Is there a gap in a weighted Motzkin chain?

Each site of an infinite chain has the states |0⟩, |u⟩, |d⟩, and H = Σhᵢ, where hᵢ acts on 2 consecutive sites as P₁ + P₂ + P₃ + P₄, with orthogonal projectors on
P₁: |0u⟩ − 4|u0⟩
P₂: |d0⟩ − 4|0d⟩
P₃: |00⟩ − 4|ud⟩
P₄: |du⟩
Bound Δ, the infimum of the positive spectrum over all finite defects and domain walls between zero-energy states.

All bounds are rounded outwards (lower ones down, upper ones up). The percentage width comes from the printed bounds, as does the percentage after “at least”, which is rounded down.

The moves conserve the count N(u) − N(d). Up to period 3, the repeating patterns on which no term acts are u and d.

Upper bounds. H maps a finite defect in such patterns only to other shapes and positions of it, and any positive level among these is at least Δ (z is the Bloch phase per step, tried at ±1). A search of hundreds of defects for low levels gave these examples:
- …ddd uuu… cannot move. On it H = 1.
- …uuu 0 uuu… only hops, in steps of 1. On it 17H = 17 − 4z − 4z⁻¹. At z = 1 this is 9/17.
- …ddd 00 uuu… reaches more than 1000 shapes. Keeping 3, 10, 40, 200, 1000 of them, always adding the narrowest neighbour (widths up to 3, 4, 6, 13, 27), and minimizing ⟨H²⟩/⟨H⟩, which ignores zero modes, gives Δ ≤ 0.687, 0.122, 0.0412, 0.0411, 0.0411.

On 3 sites, h₁+h₂ splits the strings on which it acts into connected classes:
000 0ud u0d ud0: [[2,−4,0,−4], [−4,17,−4,0], [0,−4,32,−4], [−4,0,−4,17]]/17, eigenvalues 0, 1 (×2), 2
00u 0u0 u00 uud udu (and 1 more with this spectrum): [[2,−4,0,0,−4], [−4,17,−4,0,0], [0,−4,17,−4,0], [0,0,−4,16,0], [−4,0,0,0,33]]/17, eigenvalues 0.0280, 0.668, 1, 1.33, …
0uu u0u uu0 (and 1 more with this spectrum): [[1,−4,0], [−4,17,−4], [0,−4,16]]/17, eigenvalues 0, 13/17, 21/17
0du d0u du0: [[33,−4,0], [−4,2,−4], [0,−4,33]]/17, eigenvalues 1/17, 33/17, 2
duu (and 1 more with this spectrum): 1

Lower bounds. Let εₘ be the least nonzero level of m consecutive terms with open ends. Terms more than 1 apart commute, so their products are ≥ 0, and ‖h‖ ≤ 1. Squaring the block and adding its translates, as Knabe did, then gives Δ ≥ (mεₘ − 1)/(m − 1), which no length below makes positive. More flexibly, a semidefinite program makes Σᵢⱼhᵢhⱼ/(m − |i − j|) − γΣhᵢ/m + Y⊗1 − 1⊗Y ≥ 0 on the block, where Y acts on the excited states of m − 1 terms, within each class of strings that they connect. Over all translates Y cancels and only distant products are missing, so H² ≥ γH and Δ ≥ γ.
m | largest matrix | εₘ ≥ | in the class of | unknowns in Y | γ | seconds
2 | 5 | 0.0279 | 00u | 4 | fails (≈ −0.94) | 0.03
3 | 12 | 0.00209 | 0000 | 50 | fails (≈ −0.12) | 0.06
4 | 30 | 0.00420 | 00000 | 371 | 0.00675 | 0.3
5 | 76 | 0.00620 | 000000 | 2625 | 0.0172 | 6
6 | 196 | 0.00819 | 0000000 | – | not run | 0.2

What mattered at m = 4. Each version of that inequality is limited by a worst block state (uncertified), whose products at distance 0, 1, … add up to about the best γ, in units of its energy.
version | % of its energy in the leading parts of h | products by distance | γ
Y = 0 | P₃: 50, P₄: 50, the rest: <1 | 1.000, −1.296, ≈0, ≈0 | none
no products beyond distance 1 | P₄: 51, P₃: 47, P₁: 1, P₂: 1 | 1.000, −1.400 | none
full | P₄: 61, P₃: 37, P₁: 1, P₂: 1 | 1.0000, −1.3074, 0.3076, 0.0066 | 0.00675

So 0.0172 ≤ Δ ≤ 0.0411, a width of 58% of the upper bound. The level ε₆ ≤ 0.00820, with 4, 20, 26, 26, 20, 4% of its energy on successive terms, lies at least 52% below Δ: the ends put it inside the bulk gap.